Two qubits with XX coupling, and one mode with transverse coupling

With Pauli matrices X, Y, Z and an untruncated oscillator a, in units of a's quantum,
H = 0.25(Z₁ + Z₂) − 0.25X₁X₂ + a†a + X₁(a + a†).
Bound the ground energy E from below, by sums of squares and by constraints on the ground state's moments.

Bounds are rounded outwards (lower ones down, upper ones up). Gaps and percentages come from the printed numbers, unless stated otherwise.

H is real and commutes with Z₁Z₂(−1)^(a†a). A Ritz state with up to 12 quanta gives E ≤ −1.39631044, which is S ≈ 0.837 below the uncoupled level at −0.559. Dropping the square A†A with A = X₁ + a leaves −1 + 0.25(Z₁ + Z₂) − 0.25X₁X₂, so E ≥ −1.5591, a gap of 0.19 S.

Any other squares A†A may be dropped too, if what remains acts on the qubits alone. Letting A combine a, a† and qubit operators of the same symmetry gives −1.4455, closing 70% of that gap. Further terms in A, the best pair first, with the runners-up in brackets:
Z₁Z₂a and Z₁Z₂a†: −1.4120, 90% closed (in their place, the pair with Z₁a would reach about −1.4171 and that with Y₁Y₂a −1.4198).

Pruned and rounded, such a certificate is H = R + Σ Qᵢⱼvᵢ†vⱼ, with Q positive semidefinite and given by its lower triangle:
v = (X₁, iY₂, X₁Z₂, iY₁Z₂, a, a†, Z₁Z₂a, Z₁Z₂a†),
Q = [0.313; −0.046, 0.069; 0.104, −0.107, 0.185; 0.017, 0.019, −0.12, 0.771; 0.31, 0.011, 0.03, −0.063, 0.376; −0.042, 0.011, −0.03, 0.066, −0.046, 0.013; 0.081, −0.019, −0.043, 0.661, −0.014, 0.046, 0.594; −0.048, 0.019, −0.043, 0.071, −0.046, 0.014, 0.046, 0.017].
Expanding reproduces H's terms with oscillators, here up to adjoints:
X₁a: 0.31 − 0.042 + 0.661 + 0.071 = 1
a†a: 0.376 + 0.013 + 0.594 + 0.017 = 1
iY₁a: 0.043 − 0.043 = 0
iY₂a: −0.011 + 0.011 = 0
X₁Z₂a: 0.03 − 0.03 = 0
iY₁Z₂a: −0.081 − 0.048 + 0.063 + 0.066 = 0
Z₁X₂a: −0.019 + 0.019 = 0
a²: −0.046 + 0.046 = 0
Z₁Z₂a²: −0.046 + 0.046 = 0
Z₁Z₂a†a: −2·0.014 + 2·0.014 = 0
What remains is R = −1.368 + 0.01Z₁ + 0.042Z₂ − 0.036X₁X₂ + 0.006Z₁Z₂, whose lowest eigenvalue gives E ≥ −1.426. This short version closes 82% of the first gap.

Allowing every A that is linear in the oscillator is the same as minimizing ⟨H⟩ over moments of degree 2 with all ⟨A†A⟩ ≥ 0, and gives −1.4109. An eigenstate also has ⟨[H, O]⟩ = 0, which that optimum violates. Of the most violated cases, these four gain most, with shares from unrounded bounds:
[H, X₁Z₂a] = −Z₂ + 0.5iY₂a − X₁Z₂a + 0.5iY₁Z₂a has the mean −0.060. Imposed alone, it closes 33% of what is left.
[H, iX₁Y₂a†a] = i(Y₂a − Y₂a†) + 0.5Z₂a†a + 0.5(X₁X₂a†a − Y₁Y₂a†a) has the mean −0.092. Imposed alone, it closes 22% of what is left.
[H, X₁a] = −1 − X₁a + 0.5iY₁a has the mean 0.039. Imposed alone, it closes 10% of what is left.
[H, iY₂a] = −iX₁Y₂ + 0.5X₂a − iY₂a + 0.5X₁Z₂a has the mean 0.046. Imposed alone, it closes 5.5% of what is left.
A ground state has ⟨O†[H, O]⟩ ≥ 0 as well, since O cannot lower its energy. One case limits the fourth moment:
O = a²: ⟨2X₁a†²a + 2a†²a²⟩ ≤ 0.

In the table O runs over the products whose commutator fits the degree, and ⟨Oᵢ†[H, Oⱼ]⟩ is a positive matrix.
constraints | moments | lower bound | gap/S | time
degree 2: squares | 27 | −1.4109 | 0.017 | 8 ms
and [H, O] | 27 | −1.4013 | 0.0060 | 10 ms
and O†[H, O] | 27 | −1.3985 | 0.0026 | 40 ms
degree 4: squares alone | 65 | −1.4109 | 0.017 | 50 ms
and O†[H, O] for O = a² | 65 | −1.3977 | 0.0017 | 30 ms
and [H, O] | 65 | −1.39677 | 5.5e-4 | 40 ms
and O†[H, O] | 65 | −1.39631098* | 6.5e-7 | 90 ms
*Proved, but the solver was too inaccurate to tell whether these constraints give more.
Squares of degree 4 alone gain nothing, as their quartic terms cannot cancel. The solver's residuals are bounded with the ground state's ‖aᵏψ‖ ≤ 1, which follows from taking those powers for O. Maximizing ⟨H⟩ under the last row's constraints gives E ≤ −1.3963093 with no trial state.

With ⟨H⟩ held below the Ritz bound, the sixth row encloses these moments of the equal mixture of ground states:
moment | first row's optimum (uncertified) | proved
⟨Z₁⟩ | −0.291 | [−0.252, −0.246]
⟨Z₂⟩ | −0.780 | [−0.758, −0.756]
⟨X₁X₂⟩ | 0.622 | [0.645, 0.649]
⟨X₁a⟩ | −0.949 | [−0.935, −0.931]
⟨a²⟩ | 0.949 | [0.931, 0.935]
⟨a†a⟩ | 0.910 | [0.880, 0.885]